Charge transfer with four strictly correlated electrons on 5 sites of a square lattice

A finite lattice model has four electrons, at most two per site. The sites are A (1,0), B (0,1), C (1,1), D (2,1), E (1,2):

    A
  B C D
    E

The Coulomb pair energy 120/r is rounded to w = 120, 85, 60 at squared distances r² = 1, 2, 4. A pair on one site has w = 180. For 0 ≤ x ≤ 0.9 the mean occupations are ρ = A 2 − x, B 0.4 + x, C 0.9 − x, D 0.5, E 0.2 + x. A plan is a mixture of configurations (lists of occupied sites) with these means, and V(x) is the least mean repulsion of any plan.

The pair energies are
    A   B   C   D   E
A 180  85 120  85  60
B     180 120  60  85
C         180 120 120
D             180  85
E                 180

Lower bounds. For a potential u on the sites, let c be the least of repulsion minus summed u over the 45 configurations. Averaging over a plan gives V(x) ≥ c + Σ u_i ρ_i(x), a line of slope u_B + u_E − u_A − u_C. Each u below is optimal at the stated x, and a configuration that attains c is in brackets.
1. At x = 0, u = (170, 50, 180, 50, 0) has c = 710 − 570 = 140 (AABC) and Σuρ = 547 − 300x, so V ≥ 687 − 300x.
2. At x = 0.9, u = (95, 120, 130, 0, 95) has c = 555 − 405 = 150 (AABE) and Σuρ = 374 − 10x, so V ≥ 524 − 10x.
3. Lines 1 and 2 cross at x ≈ 0.56, where u = (95, 25, 130, 0, 0) has c = 555 − 215 = 340 (AABE) and Σuρ = 317 − 200x, so V ≥ 657 − 200x.
4. Lines 1 and 3 cross at x = 0.3, where u = (120, 25, 130, 25, 0) has c = 580 − 290 = 290 (AABD) and Σuρ = 379.5 − 225x, so V ≥ 669.5 − 225x.
5. Lines 2 and 3 cross at x = 0.7, where u = (95, 120, 130, 0, 25) has c = 555 − 335 = 220 (AABE) and Σuρ = 360 − 80x, so V ≥ 580 − 80x.
6. Lines 1 and 4 cross at x ≈ 0.23, where u = (145, 50, 155, 25, 0) has c = 710 − 495 = 215 (AABC) and Σuρ = 462 − 250x, so V ≥ 677 − 250x.
7. Lines 3 and 5 cross at x ≈ 0.64, where u = (95, 95, 130, 0, 0) has c = 555 − 285 = 270 (AABE) and Σuρ = 345 − 130x, so V ≥ 615 − 130x.

Upper bounds. At both ends, and wherever the highest line changes, a plan attains it:
x = 0: 0.4 AABD + 0.3 AACC + 0.2 AACE + 0.1 AACD costs 0.4·580 + 0.3·840 + 0.2·660 + 0.1·710 = 687.
Lines 1 and 6, x = 10/50 = 0.2: 0.4 AACE + 0.3 AABD + 0.2 ABCD + 0.1 AABC costs 0.4·660 + 0.3·580 + 0.2·590 + 0.1·710 = 627.
Lines 6 and 4, x = 7.5/25 = 0.3: 0.3 AACE + 0.3 ABCD + 0.2 AABD + 0.2 AABE costs 0.3·660 + 0.3·590 + 0.2·580 + 0.2·555 = 602.
Lines 4 and 3, x = 12.5/25 = 0.5: 0.4 AABE + 0.3 ABCD + 0.2 ABDE + 0.1 AACE costs 0.4·555 + 0.3·590 + 0.2·460 + 0.1·660 = 557.
Lines 3 and 7, x = 42/70 = 0.6: 0.4 AABE + 0.3 ABDE + 0.2 ABCD + 0.1 ABCE costs 0.4·555 + 0.3·460 + 0.2·590 + 0.1·590 = 537.
Lines 7 and 5, x = 35/50 = 0.7: 0.4 ABDE + 0.3 AABE + 0.2 ABCE + 0.1 ABBD costs 0.4·460 + 0.3·555 + 0.2·590 + 0.1·555 = 524.
Lines 5 and 2, x = 56/70 = 0.8: 0.5 ABDE + 0.2 AABE + 0.2 ABBE + 0.1 ABCE costs 0.5·460 + 0.2·555 + 0.2·580 + 0.1·590 = 516.
x = 0.9: 0.5 ABDE + 0.3 ABBE + 0.1 AABE + 0.1 ABEE costs 0.5·460 + 0.3·580 + 0.1·555 + 0.1·555 = 515.
Mixing neighbouring plans attains it in between, so V is exact throughout. Its greatest sag below its end-to-end chord is 35.33, and relative to that the largest gap was 74% with 2 lines, 20% with 3 or 4 and 8.3% with 5 or 6.

At a kink two potentials are optimal, so their difference stops a combination of counts n from fluctuating:
x | slope | in every optimal plan
0.2 | −300 → −250 | n(BE) = 1
0.3 | −250 → −225 | n(DE) = 1
0.5 | −225 → −200 | n(AD) = 2
0.6 | −200 → −130 | n(B) = 1
0.7 | −130 → −80 | n(BE) = 2
0.8 | −80 → −10 | n(E) = 1
For any bias b between −200 and −130, V(x) − bx is least at x = 0.6.